Lowest energy at 2 flux quanta per cell in a rectangular lattice with plane group p2gg

A spinless charge in the infinite plane has H = (−i∇ − A)² + V, with

V = −0.8 C₁ + 0.4 C₂
C₁ = cos x cos y
C₂ = sin x sin 2y

The coordinates are the phases bᵢ·r of the cell's reciprocal basis, so ∇² = ∂x² + 2∂y², with energies in units of ħ²b₁²/2m. Reciprocal vectors G = (h, j) have integer entries, and |G|² = h² + 2j². Lengths are in units of 1/b₁. The field B = curl A is uniform, and B times the cell's area is 2π × 2. Bound the bottom E₀ of the spectrum.

Bounds are rounded outwards (lower ones down, upper ones up) unless marked ≈, and the factors exp(−X/2) and √(1 − exp(−X)) below are rounded up. Percentages come from the printed numbers.

The cell's area is 4π²/√2, so B ≈ 0.4501582, and without V the Landau levels are (2n + 1)B. Term by term V ≥ −(0.8×1 + 0.4×1) = −1.2, and subdividing the cell proves V ≥ v = −0.801. Hence E₀ ≥ B + v ≥ −0.351. By the diamagnetic inequality, E₀ is also at least its value with no field, which plane waves put above −0.058. To mix the two, let K = (−i∇ − A)² ≥ B and write H = 0.7K + (0.3K + V). The bracket is at least the bottom of −0.3∇² + V, which plane waves put above −0.179. So E₀ ≥ 0.7B − 0.179 ≥ 0.136, better than either.

Let P project on the lowest Landau level. It turns a wave exp(iG·r) into exp(−X/2) times a unitary, with X = |G|²/2B. These are the waves of V and V²:

wave | G² | sum of coefficients' sizes ≤ | X | exp(−X/2) ≤
C₁ | 3 | 1 | 3.3322 | 0.189
C₂ | 9 | 1 | 10.0 | 0.007
C₃ = cos 2x | 4 | 1 | 4.44 | 0.109
C₄ = sin 2x sin y | 6 | 1 | 6.66 | 0.036
C₅ = cos 2y | 8 | 1 | 8.89 | 0.012
C₆ = cos 2x cos 2y | 12 | 1 | 13.3 | 0.002
C₇ = sin 2x sin 3y | 22 | 1 | 24.4 | 0.001
C₈ = cos 4y | 32 | 1 | 35.5 | 0.001
C₉ = cos 2x cos 4y | 36 | 1 | 40.0 | 0.001

So ‖PVP‖ ≤ 0.8×0.189 + 0.4×0.007 = 0.154. Each wave leaks out of the level with amplitude √(1 − exp(−X)), so the squared coupling to higher levels is at most (0.8×0.982 + 0.4×1)² ≤ 1.406. It's also at most ‖PV²P‖, and
V² = 0.2 + 0.12 C₃ − 0.16 C₄ + 0.16 C₅ + 0.16 C₆ − 0.16 C₇ − 0.04 C₈ + 0.04 C₉
makes that at most 0.2 + 0.12×0.109 + 0.16×0.036 + 0.16×0.012 + 0.16×0.002 + 0.16×0.001 + 0.04×0.001 + 0.04×0.001 ≤ 0.222. The two blocks of H are at least B − 0.154 ≥ 0.2961 and 3B + v ≥ 0.5494. The 2×2 matrix with that diagonal and squared coupling 0.222 gives E₀ ≥ −0.066, which is no improvement. From above, the level's Gaussian state damps each wave by exp(−X). Centred at (0, 0)π, where C₁ ≈ 1.00 and C₂ ≈ 0, it gives E₀ ≤ 0.422.

The unitaries for (1, 0) and (0, 1) commute up to exp(±2πi × 1/2), so they reduce to 2×2 clock and shift matrices, times phases exp(iθ₁) and exp(iθ₂). Now let P keep N levels. At each θ, Ritz's method gives an upper bound. Any E < (2N + 1)B + v is a lower one if no eigenvalue falls below it on subtracting [PV²P − (PVP)²]/[(2N + 1)B + v − E] (Schur). The best state's energy is stationary in θ, so a grid of half-spacing δ misses it by at most ½Σ|V(G)|(|h| + |j|)²δ² ≈ 3.40δ², an allowance that the lower bounds include.

N | (2N + 1)B + v | E₀ ≥ | E₀ ≤ | width/(B − E₀) | allowance for θ | time
1 | 0.55 | −0.003 | 0.299 | 159% | 0.0029 | 2.2 s
2 | 1.45 | 0.168 | 0.299 | 69% | 0.0029 | 0.8 s
4 | 3.25 | 0.241 | 0.292 | 27% | 0.00032 | 1.2 s
8 | 6.85 | 0.2588 | 0.2643 | 2.9% | 3.6×10⁻⁵ | 1.9 s
32 | 28.46 | 0.260445 | 0.260482 | 0.020% | 3.6×10⁻⁵ | 7.8 s

So 0.260445 ≤ E₀ ≤ 0.260482, and the lattice lowers the energy by between 0.189676 and 0.189714. The lowest level's upper bound alone finds 80% of the proved 0.189676. At other fields:

flux quanta | B | E₀ | B − E₀
0 | 0 | [−0.058, −0.057] | [0.057, 0.058]
1 | 0.2251 | [0.120, 0.135] | [0.090, 0.106]
2 | 0.4501582 | [0.260445, 0.260482] | [0.189676, 0.189714]
4 | 0.9003 | [0.621, 0.623] | [0.277, 0.280]